Building Bazley's bound for ¹A₁′, ³E′ and ¹E′ in Be₃¹⁰⁺ (equilateral triangle, R = 0.4 bohr)

Two electrons move in the continuum around fixed nuclei: Be(1), Be(2) and Be(3) form an equilateral triangle of side R, where R = 0.4. In atomic units Ĥ = h₁ + h₂ + 1/r₁₂, with h = −∇²/2 − 4/r_Be(1) − 4/r_Be(2) − 4/r_Be(3). Energies omit the nuclear repulsion, 3·16/0.4 = 120. The point group is D3h, with Be(1) at (0.23, 0, 0), Be(2) at (−0.12, 0.20, 0) and Be(3) at (−0.12, −0.20, 0). In each of the sectors ¹A₁′ (totally symmetric), ³E′ (transforming like x) and ¹E′, the levels are E₀ ≤ E₁ ≤ …, with each multiplet counted once. Which configurations carry the lower bound on E₀?

Bounds are rounded outwards (lower ones down, upper ones up). Gaps and percentages come from the printed numbers.

The states of h below −3.4 are counted by the eigenvalues above 1 of its Birman–Schwinger kernel. Expanding that in 1950 Sturmians, with a bound on the rest, shows that eigenvalue number 31 is at most 0.94, so there are only 30: 7×a₁′ + 6×e′ + 4×a₂″ + 3×e″ + a₂′. Gaussian orbitals |i⟩ approximate those, and 2×e′ + e″ + 2×a₁′ + a₂″ more, marked °, allow for correlation. Bounds on their residuals prove h ≥ Σ eᵢ|i⟩⟨i| − 3.4(1 − P), where P projects on all 39. These are the main ones used below, with their radius about the centre of charge and their e:

orbital | √⟨r²⟩ | e
1a₁′ | 0.316 | −31.447
1e′ | 0.469 | −18.301
2a₁′ | 0.838 | −11.474
2e′ | 0.92 | −8.533
3e′ | 1.1 | −7.749
3a₁′ | 0.98 | −7.707
4a₁′ | 1.6 | −5.873
4e′ | 1.8 | −4.715
6e′ | 2.1 | −4.366
7a₁′ | 2.7 | −3.557
7e′° | 0.94 | −1.470
8e′° | 0.93 | −0.413
9a₁′° | 1.1 | 0.352

Without repulsion a configuration has its bare energy, the sum of its e. A state with an electron outside P is only known to lie above −31.447 − 3.4 = −34.847, a ceiling on every bound from these orbitals. Bazley's projection restores part of the repulsion: by Cauchy–Schwarz, 1/r₁₂ is at least the operator that is (Q r₁₂ Q)⁻¹ on a set Q of configurations and 0 elsewhere, so that replacement lowers every level. A bound is set either by an eigenvalue of the matrix inside Q or by something left outside. Q starts from the lowest configuration. Each later step adds the lowest one outside if that holds the bound down, and otherwise the one that gains most at that step. The first few give a certificate: with their bare energies D on a diagonal and a rounded matrix M ≥ Q r₁₂ Q, completing squares in D + M⁻¹ − x leaves as many negative ones as there are eigenvalues below x. That is done with the exact M⁻¹ and shown rounded, without terms under 0.0005, and rounding M and x can leave it a little below the table's row for the same configurations. The conclusions use each table's last row, and not these short certificates.

¹A₁′ has 9·10/2 (a₁′⊗a₁′) + 8·9/2 (e′⊗e′) + 5·6/2 (a₂″⊗a₂″) + 4·5/2 (e″⊗e″) + 1·2/2 (a₂′⊗a₂′) = 107 configurations. From above, 128 correlated Gaussians give −59.7996, which leaves 3.0944 to recover from bare (1a₁′)².

added to Q | its bare energy | bound set by | E₀ ≥ | recovered
(1a₁′)² | −31.447 − 31.447 = −62.894 | Q's matrix | −60.442 | 79.2%
(1e′)² | −18.301 − 18.301 = −36.602 | Q's matrix | −60.342 | 82.5%
1a₁′ 2a₁′ | −31.447 − 11.474 = −42.921 | Q's matrix | −60.278 | 84.5%
1a₁′ 9a₁′° | −31.447 + 0.352 = −31.095 | Q's matrix | −60.243 | 85.7%
1a₁′ 4a₁′ | −31.447 − 5.873 = −37.320 | Q's matrix | −60.211 | 86.7%
1a₁′ 7a₁′ | −31.447 − 3.557 = −35.004 | Q's matrix | −60.174 | 87.9%
1e′ 8e′° | −18.301 − 0.413 = −18.714 | Q's matrix | −60.150 | 88.7%
all 107 |  | Q's matrix | −59.983 | 94.1%

For the first three, with x = −60.288:

rows of M | rows of M⁻¹, to four decimals | diagonal of D + M⁻¹ − x
0.409  −0.099  −0.106 | 2.6178  0.4005  0.2928 | 0.0118
−0.099  0.582  0.089 | 0.4005  1.8083  −0.1434 | 25.4943
−0.106  0.089  0.826 | 0.2928  −0.1434  1.2637 | 18.6307

The quadratic form is about 25.494(v₂ + 0.016v₁ − 0.006v₃)² + 18.630(v₃ + 0.016v₁)² + 0.0009v₁². Outside Q nothing is below 1a₁′ 3a₁′ at −39.154, so E₀ ≥ −60.288, against the table's −60.278.

³E′ has 9·8 (a₁′⊗e′) + 8·7/2 (e′⊗e′) + 8·1 (e′⊗a₂′) + 5·4 (a₂″⊗e″) + 4·3/2 (e″⊗e″) = 134 configurations. From above, 256 correlated Gaussians give −47.8077, which leaves 1.9403 to recover from bare 1a₁′ 1e′.

added to Q | its bare energy | bound set by | E₀ ≥ | recovered
1a₁′ 1e′ | −31.447 − 18.301 = −49.748 | Q's matrix | −48.050 | 87.5%
1e′ 2a₁′ | −18.301 − 11.474 = −29.775 | Q's matrix | −48.017 | 89.2%
1a₁′ 3e′ | −31.447 − 7.749 = −39.196 | Q's matrix | −47.998 | 90.2%
1a₁′ 8e′° | −31.447 − 0.413 = −31.860 | Q's matrix | −47.979 | 91.2%
1a₁′ 6e′ | −31.447 − 4.366 = −35.813 | Q's matrix | −47.964 | 91.9%
1e′ 9a₁′° | −18.301 + 0.352 = −17.949 | Q's matrix | −47.953 | 92.5%
1e′ 4a₁′ | −18.301 − 5.873 = −24.174 | Q's matrix | −47.943 | 93.0%
all 134 |  | Q's matrix | −47.845 | 98.1%

For the first three, with x = −48.001:

rows of M | rows of M⁻¹, to four decimals | diagonal of D + M⁻¹ − x
0.590  −0.106  −0.095 | 1.7518  0.1900  0.1410 | 0.0048
−0.106  0.932  0.061 | 0.1900  1.0975  −0.0445 | 19.3235
−0.095  0.061  1.098 | 0.1410  −0.0445  0.9254 | 9.7304

The quadratic form is about 19.323(v₂ + 0.010v₁ − 0.002v₃)² + 9.730(v₃ + 0.015v₁)² + 0.0008v₁². Outside Q nothing is below 1a₁′ 2e′ at −39.980, so E₀ ≥ −48.001, against the table's −47.998.

¹E′ has 9·8 (a₁′⊗e′) + 8·9/2 (e′⊗e′) + 8·1 (e′⊗a₂′) + 5·4 (a₂″⊗e″) + 4·5/2 (e″⊗e″) = 146 configurations. From above, 256 correlated Gaussians give −46.8801, which leaves 2.8679 to recover from bare 1a₁′ 1e′.

added to Q | its bare energy | bound set by | E₀ ≥ | recovered
1a₁′ 1e′ | −31.447 − 18.301 = −49.748 | Q's matrix | −47.518 | 77.8%
1a₁′ 3e′ | −31.447 − 7.749 = −39.196 | Q's matrix | −47.456 | 79.9%
1a₁′ 8e′° | −31.447 − 0.413 = −31.860 | Q's matrix | −47.387 | 82.3%
1a₁′ 6e′ | −31.447 − 4.366 = −35.813 | Q's matrix | −47.331 | 84.3%
1e′ 7e′° | −18.301 − 1.470 = −19.771 | Q's matrix | −47.306 | 85.1%
1e′ 2e′ | −18.301 − 8.533 = −26.834 | Q's matrix | −47.273 | 86.3%
1e′ 4e′ | −18.301 − 4.715 = −23.016 | Q's matrix | −47.250 | 87.1%
all 146 |  | Q's matrix | −47.083 | 92.9%

For the first three, with x = −47.392:

rows of M | rows of M⁻¹, to four decimals | diagonal of D + M⁻¹ − x
0.449  −0.121  −0.084 | 2.3737  0.3117  0.3342 | 0.0177
−0.121  1.091  −0.158 | 0.3117  0.9866  0.2447 | 9.1826
−0.084  −0.158  0.744 | 0.3342  0.2447  1.4338 | 16.9658

The quadratic form is about 16.966(v₃ + 0.020v₁ + 0.014v₂)² + 9.179(v₂ + 0.033v₁)² + 0.0008v₁². Outside Q nothing is below 1a₁′ 2e′ at −39.980, so E₀ ≥ −47.392, against the table's −47.387.

Taking out of the full Q every configuration with an orbital of one symmetry lowers the bounds by:

orbitals | ¹A₁′ | ³E′ | ¹E′
a₁′ | 2.911 (to bare (1a₁′)²) | 1.903 (to bare 1a₁′ 1e′) | 2.665 (to bare 1a₁′ 1e′)
e′ | 0.196 | 1.903 (to bare 1a₁′ 1e′) | 2.665 (to bare 1a₁′ 1e′)
a₂″ | 0.045 | 0.011 | 0.033
e″ | 0.007 | 0.011 | 0.034
a₂′ | under 0.001 | under 0.001 | under 0.001

The full bounds took 25 s. In the vector that attains each (uncertified), the slack comes from the projected repulsion and from replacing h by e. Those two parts reach from the unrounded bound up to that vector's own true energy, and so need not add up to the gap to the Gaussians' upper bound. That gap is also given relative to the ionization energy (the ion's ground energy, from a separate trial function, less this level's upper bound: −31.444 + 59.799 = 28.355 for ¹A₁′, −31.444 + 47.807 = 16.363 for ³E′, −31.444 + 46.880 = 15.436 for ¹E′).

sector | leading weights | true − projected repulsion | ⟨h₁ + h₂⟩ − bare | gap
¹A₁′ | (1a₁′)² 0.998, 1a₁′ 2a₁′ 0.00081, (1e′)² 0.00053 | 3.0453 − 2.8603 = 0.1850 | 0.0084 | 0.1834 (0.65%)
³E′ | 1a₁′ 1e′ 0.998, 1a₁′ 3e′ 0.00051, 1e′ 2a₁′ 0.00019 | 1.9119 − 1.8807 = 0.0312 | 0.0081 | 0.0373 (0.23%)
¹E′ | 1a₁′ 1e′ 0.994, 1a₁′ 3e′ 0.0023, 1a₁′ 8e′° 0.0010 | 2.7872 − 2.5863 = 0.2009 | 0.0189 | 0.2029 (1.3%)